Two-electron density-matrix bounds for triplet MgSe, (6e, 7o)

The bond length is set to 2.49 Å. H is the Coulomb Hamiltonian of 6 electrons in the 7 natural orbitals of a ³B₂ CASSCF/cc-pVDZ solution, with 20 inner orbitals (11 a₁, 1 a₂, 4 b₁, 4 b₂) kept full. This finite model is defined by its integrals in double precision, and its lower bounds say nothing about the continuum.

Orbitals (C2v labels; main atomic weights; outer means beyond the valence shells):
1 (b₁): Se 4pπ
2 (a₁): σ on Se; Se 4p 73%, Se 4s 17%
3 (a₁): σ on Mg; Mg 3s 71%, Mg 3p 19%
4 (b₂): Se 4pπ
5 (a₁): outer σ
6 (b₁), 7 (b₂): outer Se dπ

The determinant Φ with occupations |2211000⟩ and unpaired spins up lies at −2599.4444 hartree. E is H's lowest triplet eigenvalue, in millihartree (mEh) from there, and −E will be called the correlation energy. How closely does each positivity condition bound E, and what does it forbid?

Energy bounds are rounded outwards (lower ones down, upper ones up). The gaps and percentages that follow come from the printed numbers, and are rounded down where marked ≥.

⟨H⟩ is linear in the one- and two-electron density matrices (the moments), so its minimum under conditions that every state obeys is a lower bound, here certified in interval arithmetic. The minimizing moments are called the optimum. With annihilators a, occupations n = a†a and their total N, ⟨B†B⟩ ≥ 0 for any linear combination B of monomials aa (D), a†a† (Q) or a†a (G). For aaa (T1) or a†aa (T2), the three-electron terms cancel in ⟨B†B + BB†⟩ ≥ 0. With S_z = S = 1, the sum rules are ⟨X(N↑ − 4)⟩ = ⟨X(N↓ − 2)⟩ = ⟨XS₊⟩ = 0 for X = 1 or a†a. They fix 6 ↑↑, 8 ↑↓ and 1 ↓↓ electron pairs, and 3, 15 and 10 hole pairs. The 503 distinct moments fill blocks of these sizes.
operators | A₁ | A₂ | B₁ | B₂
D, Q, ΔS_z = 0 | 17 | 8 | 12 | 12
D, Q, ΔS_z = ±1 | 5 | 4 | 6 | 6
G, ΔS_z = 0 | 34 | 16 | 24 | 24
G, ΔS_z = ±1 | 17 | 8 | 12 | 12
T1, ΔS_z = ±1/2 | 39 | 36 | 36 | 36
T1, ΔS_z = ±3/2 | 7 | 12 | 8 | 8
T2, ΔS_z = ±1/2 | 138 | 108 | 122 | 122
T2, ΔS_z = ±3/2 | 39 | 36 | 36 | 36

H couples Φ by V = 117 mEh to a function with occupations |1111110⟩ that lies Δ = 1352 above it, so those two alone reach about Δ/2 − √(V² + Δ²/4) = −10. Full CI (150 ³B₂ functions) gives a state Ψ with the leading weights |2211000⟩ 0.976, |1111110⟩ 0.0054, |2011200⟩ 0.0033, |2110101⟩ 0.0023, |0211020⟩ 0.0023, |2011002⟩ 0.0021 and occupations 1.986, 1.972, 1.001, 0.997, 0.018, 0.017, 0.011. Another triplet lies only about 3.6 mEh higher, so an optimum may resemble a mixture of states more than Ψ. Ψ proves E ≤ −33.8498 and is numerically exact, so a lower bound's gap to that is its own slack. Among cheaper upper bounds, CISD (47 functions) gives −33.34, CISDT (110 functions) gives −33.39 and CISDTQ (145 functions) gives −33.8494, with excitations counted by orbital occupations.

In the ladder, Pauli caps each spin orbital at one electron. An eigenvalue is the least value of a condition's mean square over B with coefficients of norm 1, and the last column has those below −10⁻⁵ of the next two conditions, at each optimum.
conditions | E ≥ | gap | gap over −E | seconds | eigenvalues
D | −766 | 732.1502 | 2163% | 0.1 | Q −2.0, G −6.5
D+Pauli | −533 | 499.1502 | 1475% | 0.09 | Q −0.95, G −3.2
DQ | −151.4 | 117.5502 | 347% | 0.2 | G −0.38, T1 −0.12
DG | −38.78 | 4.9302 | 15% | 0.2 | Q −0.010, T1 −0.011
DQG | −36.85 | 3.0002 | 8.9% | 0.3 | T1 −0.0032, T2 −0.0055
DQG+T1 | −34.763 | 0.9132 | 2.7% | 0.6 | T2 −0.00099
DQG+T2 | −33.8939 | 0.0441 | 0.13% | 2.9 | T1 −0.00002
DQG+T1+T2 | −33.8935 | 0.0437 | 0.13% | 3.4 | –

D alone lets orbital 3 [σ on Mg] hold 2.96 electrons, and Pauli closes 32% of the D gap.

The D+Pauli optimum violates Q, for example on orbitals 2 [σ on Se] and 3 [σ on Mg]. For B = a†₂↑a†₃↑, B†B = (1−n₂↑)(1−n₃↑) = 1 − n₂↑ − n₃↑ + n₂↑n₃↑ has the rounded mean 0.000 in Ψ, but −0.758 in that optimum. In all, Q closes 76% of the D+Pauli gap. Imposing this inequality alone gives E ≥ −528, or 1.3% of the gain from Q. All of Q on these 2 orbitals gives E ≥ −376, or 41% of that gain.

The DQ optimum violates G, for example on orbitals 3 [σ on Mg] and 4 [Se 4pπ]. For B = a†₃↑a₄↓, B†B = (1−n₃↑)n₄↓ = n₄↓ − n₃↑n₄↓ has the rounded mean 0.000 in Ψ, but −0.057 in that optimum. In all, G closes 97% of the DQ gap. Imposing this inequality alone gives E ≥ −149.6, or 1.6% of the gain from G. All of G on these 2 orbitals gives E ≥ −149.0, or 2.1% of that gain.

The DG optimum violates Q, for example on orbitals 1, 4 [Se 4pπ]. For B = a†₁↑a†₄↑, B†B = (1−n₁↑)(1−n₄↑) = 1 − n₁↑ − n₄↑ + n₁↑n₄↑ has the mean 0.0007 in Ψ, but −0.0019 in that optimum. In all, Q closes 39% of the DG gap. Imposing this inequality alone gives E ≥ −38.66, or 6.2% of the gain from Q. All of Q on these 2 orbitals gives E ≥ −38.66, or 6.2% of that gain.

The DQG optimum violates T1, for example on orbitals 1 [Se 4pπ], 2 [σ on Se], 5 [outer σ] and 6 [outer Se dπ]. Take B₁ = a₅↑a₂↓a₁↑ and B₂ = a₆↑a₁↓a₁↑ (braces are anticommutators).
rounded mean of | Ψ | DQG
{B₁†, B₁} = n₁↑n₂↓n₅↑ + (1−n₁↑)(1−n₂↓)(1−n₅↑) = 1 − n₁↑ − n₂↓ − n₅↑ + n₁↑n₂↓ + n₁↑n₅↑ + n₂↓n₅↑ | 0.0036 | 0.0019
{B₂†, B₂} = n₁↑n₁↓n₆↑ + (1−n₁↑)(1−n₁↓)(1−n₆↑) | 0.0028 | 0.0000
{B₁†, B₂} = [n₁↑ + (1−n₁↑)]a†₂↓a†₅↑a₆↑a₁↓ = a†₂↓a†₅↑a₆↑a₁↓ | 0.0024 | 0.0024
In the last column B₂ has a mean square of about zero, which by Cauchy–Schwarz leaves no room for such a cross term. For B = B₁ − B₂, ⟨B†B + BB†⟩ = 0.0019 + 0.0000 − 2×0.0024 = −0.0029, against 0.0016 in Ψ. In all, T1 closes 70% of the DQG gap. Imposing this 2×2 block alone gives E ≥ −36.79, or 2.9% of the gain from T1. All of T1 on these 4 orbitals gives E ≥ −36.65, or 9.6% of that gain.

The DQG optimum violates T2, for example on orbitals 2 [σ on Se], 4 [Se 4pπ] and 7 [outer Se dπ]. Take B₁ = a†₇↓a₄↑a₂↑, B₂ = a†₄↓a₄↑a₂↑ and B₃ = a†₂↓a₇↑a₄↑.
rounded mean of | Ψ | DQG
{B₁†, B₁} = n₂↑n₄↑(1−n₇↓) + (1−n₂↑)(1−n₄↑)n₇↓ = n₇↓ + n₂↑n₄↑ − n₂↑n₇↓ − n₄↑n₇↓ | 0.9832 | 0.9835
{B₂†, B₂} = n₂↑n₄↑(1−n₄↓) + (1−n₂↑)(1−n₄↑)n₄↓ | 0.9832 | 0.8148
{B₃†, B₃} = (1−n₂↓)n₄↑n₇↑ + n₂↓(1−n₄↑)(1−n₇↑) | 0.0039 | 0.0027
{B₁†, B₂} = −[n₂↑n₄↑ − (1−n₂↑)(1−n₄↑)]a†₄↓a₇↓ = (1 − n₂↑ − n₄↑)a†₄↓a₇↓ | 0.0001 | −0.0025
{B₁†, B₃} = [n₄↑ + (1−n₄↑)]a†₂↑a†₂↓a₇↓a₇↑ = a†₂↑a†₂↓a₇↓a₇↑ | −0.0456 | −0.0504
{B₂†, B₃} = −[n₄↑ + (1−n₄↑)]a†₂↑a†₂↓a₇↑a₄↓ = −a†₂↑a†₂↓a₇↑a₄↓ | 0.0377 | 0.0355
For B = B₁ − B₂ + 16B₃, the last column gives ⟨B†B + BB†⟩ = 0.9835 + 0.8148 + 256×0.0027 + 2×0.0025 − 32×0.0504 − 32×0.0355 = −0.2543, against 0.2990 in Ψ. In all, T2 closes 99% of the DQG gap. Imposing this 3×3 block alone gives E ≥ −36.79, or 2.0% of the gain from T2. All of T2 on these 3 orbitals gives E ≥ −36.76, or 3.0% of that gain.

The DQG+T1 optimum violates T2, for example on orbitals 1, 4 [Se 4pπ] and 6, 7 [outer Se dπ]. Take B₁ = a†₇↓a₄↑a₁↓ and B₂ = a†₇↓a₇↑a₆↓.
rounded mean of | Ψ | DQG+T1
{B₁†, B₁} = n₁↓n₄↑(1−n₇↓) + (1−n₁↓)(1−n₄↑)n₇↓ = n₇↓ + n₁↓n₄↑ − n₁↓n₇↓ − n₄↑n₇↓ | 0.98716 | 0.88818
{B₂†, B₂} = n₆↓n₇↑(1−n₇↓) + (1−n₆↓)(1−n₇↑)n₇↓ | 0.00120 | 0.00110
{B₁†, B₂} = [(1−n₇↓) + n₇↓]a†₁↓a†₄↑a₇↑a₆↓ = a†₁↓a†₄↑a₇↑a₆↓ | 0.03280 | 0.03356
In the last column the cross term's size exceeds the Cauchy–Schwarz limit √(0.88818×0.00110) = 0.03126. For B = B₁ − 22B₂, ⟨B†B + BB†⟩ = 0.88818 + 484×0.00110 − 44×0.03356 = −0.05606, against 0.12476 in Ψ. In all, T2 closes 95% of the DQG+T1 gap. Imposing this 2×2 block alone gains next to nothing. All of T2 on these 4 orbitals gives E ≥ −34.689, or 8.5% of the gain from T2.

The optima's moments, here and above, are uncertified. In this selection, n with no arrow counts both spins, and S is an orbital's spin.
rounded mean of | Ψ | DQG+T1+T2 | DQG+T1 | DQG | DQ
n₁ | 1.986 | 1.983 | 1.885 | 1.813 | 1.625
n₂ | 1.972 | 1.972 | 1.970 | 1.970 | 1.875
n₃ | 1.001 | 1.001 | 1.001 | 1.001 | 1.002
n₄ | 0.997 | 0.999 | 1.096 | 1.165 | 1.250
n₅ | 0.018 | 0.018 | 0.019 | 0.021 | 0.093
n₆ | 0.017 | 0.017 | 0.017 | 0.017 | 0.085
n₇ | 0.011 | 0.011 | 0.012 | 0.013 | 0.070
a†₅↑a†₅↓a₂↓a₂↑ | −0.057 | −0.057 | −0.060 | −0.057 | −0.211
a†₆↑a†₆↓a₁↓a₁↑ | −0.048 | −0.048 | −0.048 | −0.048 | −0.159
a†₇↑a†₇↓a₂↓a₂↑ | −0.046 | −0.046 | −0.048 | −0.050 | −0.113
S₃·S₄ | 0.248 | 0.247 | 0.222 | 0.204 | 0.100
S₁·S₆ | −0.006 | −0.005 | −0.005 | −0.005 | 0.004

So −33.8935 ≤ E ≤ −33.8498. CISD provably holds at least 33.34/36.85 ≥ 90.4% of the correlation energy by DQG, and 33.34/33.8935 ≥ 98.3% by DQG+T1+T2.